Rotating before bounding: eight Pauli strings on four qubits

Each site has a spin ½ with Pauli matrices X, Y, Z, and a string is a product of these. Enclose the lowest eigenvalue E₀ of
  (a) H = Z₁ − 2X₁X₂ + 2Z₁Z₂ − 2X₁Y₂ − 2Y₁Z₃ − 2X₂Z₄ + Z₂Z₄ + X₃Z₄
  (b) H = 2Z₁ − X₁X₂ + 2Z₁Z₂ + 3X₁Y₂ + 3Y₁Z₃ + X₂Z₄ + Z₂Z₄ − 3X₃Z₄
  (c) H = −Z₁ − X₁X₂ + Z₁Z₂ + X₁Y₂ − Y₁Z₃ + X₂Z₄ − Z₂Z₄ + X₃Z₄

Bounds, including intermediate ones, are rounded outwards (lower ones down, upper ones up). Percentages come from the rounded numbers as printed.

(a) A sum Σ aP of mutually anticommuting strings squares to Σ a², so it is at least −√(Σ a²). Splitting the terms into such groups,
  Z₁ − 2X₁X₂ − 2X₁Y₂ − 2Y₁Z₃ ≥ −√(1 + 4 + 4 + 4) = −√13
  2Z₁Z₂ − 2X₂Z₄ ≥ −√(4 + 4) = −2√2
  Z₂Z₄ + X₃Z₄ ≥ −2 (term by term)
and E₀ ≥ −2 − 2√2 − √13 ≥ −8.4340.

A unitary U = exp(iθG/2) keeps the spectrum but changes this bound, so G and θ can be chosen to improve it. A string P that anticommutes with G becomes U†PU = cP + i·sPG, where c = cos θ and s = sin θ. G = X₁Y₂Z₄ with c = 0.96, s = −0.28 sends
  Z₁ → 0.96Z₁ + 0.28Y₁Y₂Z₄, −2X₁X₂ → −1.92X₁X₂ − 0.56Z₂Z₄, −2Y₁Z₃ → −1.92Y₁Z₃ + 0.56Z₁Y₂Z₃Z₄, −2X₂Z₄ → −1.92X₂Z₄ − 0.56X₁Z₂, Z₂Z₄ → 0.96Z₂Z₄ − 0.28X₁X₂
and gives H′ = 0.96Z₁ + 0.28Y₁Y₂Z₄ − 2.2X₁X₂ + 0.4Z₂Z₄ + 2Z₁Z₂ − 2X₁Y₂ − 1.92Y₁Z₃ + 0.56Z₁Y₂Z₃Z₄ − 1.92X₂Z₄ − 0.56X₁Z₂ + X₃Z₄.

Grouping again,
  0.96Z₁ − 2.2X₁X₂ − 0.56X₁Z₂ − 2X₁Y₂ − 1.92Y₁Z₃ ≥ −3.71
  2Z₁Z₂ − 1.92X₂Z₄ + 0.56Z₁Y₂Z₃Z₄ ≥ −2.829
  0.4Z₂Z₄ + 0.28Y₁Y₂Z₄ ≥ −0.489
  X₃Z₄ ≥ −1
so E₀ ≥ −8.028.

For an upper bound, use the original H and start from the state with Z₁ = Z₄ = −1, Z₂ = X₃ = 1. Apply U in turn for
  G = Y₁X₂, c₁ = 21/29, s₁ = 20/29
  G = Z₁Y₂Z₄, c₂ = 4/5, s₂ = 3/5
  G = X₁X₂Z₄, c₃ = 4/5, s₃ = −3/5
  G = Y₁Y₃Z₄, c₄ = 12/13, s₄ = −5/13
Only products of the fixed strings have nonzero means in the starting state, so ⟨Z₁⟩ = −c₁c₃c₄ = −1008/1885, ⟨X₁X₂⟩ = s₁c₄ = 240/377, ⟨Z₁Z₂⟩ = −c₂c₄ = −48/65, ⟨X₁Y₂⟩ = −c₁c₂s₃c₄ = 3024/9425, ⟨Y₁Z₃⟩ = −s₄ = 5/13, ⟨X₂Z₄⟩ = s₂ = 3/5, ⟨Z₂Z₄⟩ = −c₁c₂c₃ = −336/725, ⟨X₃Z₄⟩ = −c₄ = −12/13. This gives ⟨H⟩ = −1008/1885 − 2·(240/377) + 2·(−48/65) − 2·(3024/9425) − 2·(5/13) − 2·(3/5) − 336/725 − 12/13 ≤ −7.2823.

Hence −8.028 ≤ E₀ ≤ −7.2823, a gap of 10% of the trial energy's depth below the spectrum's mean (at 0). Numerically (uncertified) E₀ ≈ −7.4463, so the lower bound has 78% of the slack.

(b) Grouping the terms,
  2Z₁ − X₁X₂ + 3X₁Y₂ + 3Y₁Z₃ ≥ −√(4 + 1 + 9 + 9) = −√23
  2Z₁Z₂ + X₂Z₄ ≥ −√(4 + 1) = −√5
  Z₂Z₄ − 3X₃Z₄ ≥ −4 (term by term)
and E₀ ≥ −4 − √5 − √23 ≥ −11.0319.

G = X₁X₂Z₄ with c = 0.96, s = −0.28 sends
  2Z₁ → 1.92Z₁ + 0.56Y₁X₂Z₄, 3X₁Y₂ → 2.88X₁Y₂ − 0.84Z₂Z₄, 3Y₁Z₃ → 2.88Y₁Z₃ − 0.84Z₁X₂Z₃Z₄, Z₂Z₄ → 0.96Z₂Z₄ + 0.28X₁Y₂
and gives H′ = 1.92Z₁ + 0.56Y₁X₂Z₄ − X₁X₂ + 2Z₁Z₂ + 3.16X₁Y₂ + 0.12Z₂Z₄ + 2.88Y₁Z₃ − 0.84Z₁X₂Z₃Z₄ + X₂Z₄ − 3X₃Z₄.

Grouping again,
  1.92Z₁ − X₁X₂ + 3.16X₁Y₂ + 2.88Y₁Z₃ ≥ −4.793
  2Z₁Z₂ + X₂Z₄ ≥ −2.237
  0.56Y₁X₂Z₄ + 0.12Z₂Z₄ ≥ −0.573
  −3X₃Z₄ − 0.84Z₁X₂Z₃Z₄ ≥ −3.116
so E₀ ≥ −10.719.

For an upper bound, use the original H and start from the state with Z₁ = X₃ = Z₄ = −1, Z₂ = 1. Apply U in turn for
  G = Y₁Y₂, c₁ = 21/29, s₁ = −20/29
  G = Y₁Y₃Z₄, c₂ = 12/13, s₂ = −5/13
  G = Y₁X₂, c₃ = 24/25, s₃ = 7/25
Then ⟨Z₁⟩ = −c₁c₂c₃ = −6048/9425, ⟨X₁X₂⟩ = c₁c₂s₃ = 1764/9425, ⟨Z₁Z₂⟩ = −c₂ = −12/13, ⟨X₁Y₂⟩ = s₁c₂ = −240/377, ⟨Y₁Z₃⟩ = s₂ = −5/13, ⟨X₂Z₄⟩ = 0, ⟨Z₂Z₄⟩ = −c₁c₃ = −504/725, ⟨X₃Z₄⟩ = c₂ = 12/13. This gives ⟨H⟩ = 2·(−6048/9425) − 1764/9425 + 2·(−12/13) + 3·(−240/377) + 3·(−5/13) − 504/725 − 3·(12/13) ≤ −9.8447.

Hence −10.719 ≤ E₀ ≤ −9.8447, a gap of 8.9% of the trial energy's depth below the spectrum's mean (at 0). Numerically E₀ ≈ −10.0030, so the lower bound has 82% of the slack.

(c) Grouping the terms,
  −Z₁ − X₁X₂ + X₁Y₂ − Y₁Z₃ ≥ −√(1 + 1 + 1 + 1) = −2
  X₂Z₄ − Z₂Z₄ ≥ −√(1 + 1) = −√2
  Z₁Z₂ + X₃Z₄ ≥ −2 (term by term)
and E₀ ≥ −4 − √2 ≥ −5.4143.

G = X₁Y₂Z₄ with c = 0.6, s = −0.8 sends
  −Z₁ → −0.6Z₁ − 0.8Y₁Y₂Z₄, −X₁X₂ → −0.6X₁X₂ − 0.8Z₂Z₄, −Y₁Z₃ → −0.6Y₁Z₃ + 0.8Z₁Y₂Z₃Z₄, X₂Z₄ → 0.6X₂Z₄ + 0.8X₁Z₂, −Z₂Z₄ → −0.6Z₂Z₄ + 0.8X₁X₂
and gives H′ = −0.6Z₁ − 0.8Y₁Y₂Z₄ + 0.2X₁X₂ − 1.4Z₂Z₄ + Z₁Z₂ + X₁Y₂ − 0.6Y₁Z₃ + 0.8Z₁Y₂Z₃Z₄ + 0.6X₂Z₄ + 0.8X₁Z₂ + X₃Z₄.

Grouping again,
  −0.6Z₁ + 0.2X₁X₂ ≥ −0.633
  0.8X₁Z₂ + Z₁Z₂ − 0.6Y₁Z₃ ≥ −1.415
  X₁Y₂ + 0.6X₂Z₄ − 1.4Z₂Z₄ − 0.8Y₁Y₂Z₄ + 0.8Z₁Y₂Z₃Z₄ ≥ −2.145
  X₃Z₄ ≥ −1
so E₀ ≥ −5.193.

For an upper bound, use the original H and start from the state with Z₁ = X₃ = 1, Z₂ = Z₄ = −1. Apply U in turn for
  G = Y₂, c₁ = 15/17, s₁ = 8/17
  G = Y₁X₂, c₂ = 15/17, s₂ = −8/17
  G = Y₁Y₂, c₃ = 12/13, s₃ = 5/13
  G = Y₁Y₃Z₄, c₄ = 24/25, s₄ = −7/25
Then ⟨Z₁⟩ = c₂c₃c₄ = 864/1105, ⟨X₁X₂⟩ = −s₂c₄ = 192/425, ⟨Z₁Z₂⟩ = −c₁c₄ = −72/85, ⟨X₁Y₂⟩ = −c₂s₃c₄ = −72/221, ⟨Y₁Z₃⟩ = −s₄ = 7/25, ⟨X₂Z₄⟩ = −s₁c₃ = −96/221, ⟨Z₂Z₄⟩ = c₁c₂c₃ = 2700/3757, ⟨X₃Z₄⟩ = −c₄ = −24/25. This gives ⟨H⟩ = −864/1105 − 192/425 − 72/85 − 72/221 − 7/25 − 96/221 − 2700/3757 − 24/25 ≤ −4.7995.

Hence −5.193 ≤ E₀ ≤ −4.7995, a gap of 8.2% of the trial energy's depth below the spectrum's mean (at 0). Numerically E₀ ≈ −4.8335, so the lower bound has 91% of the slack.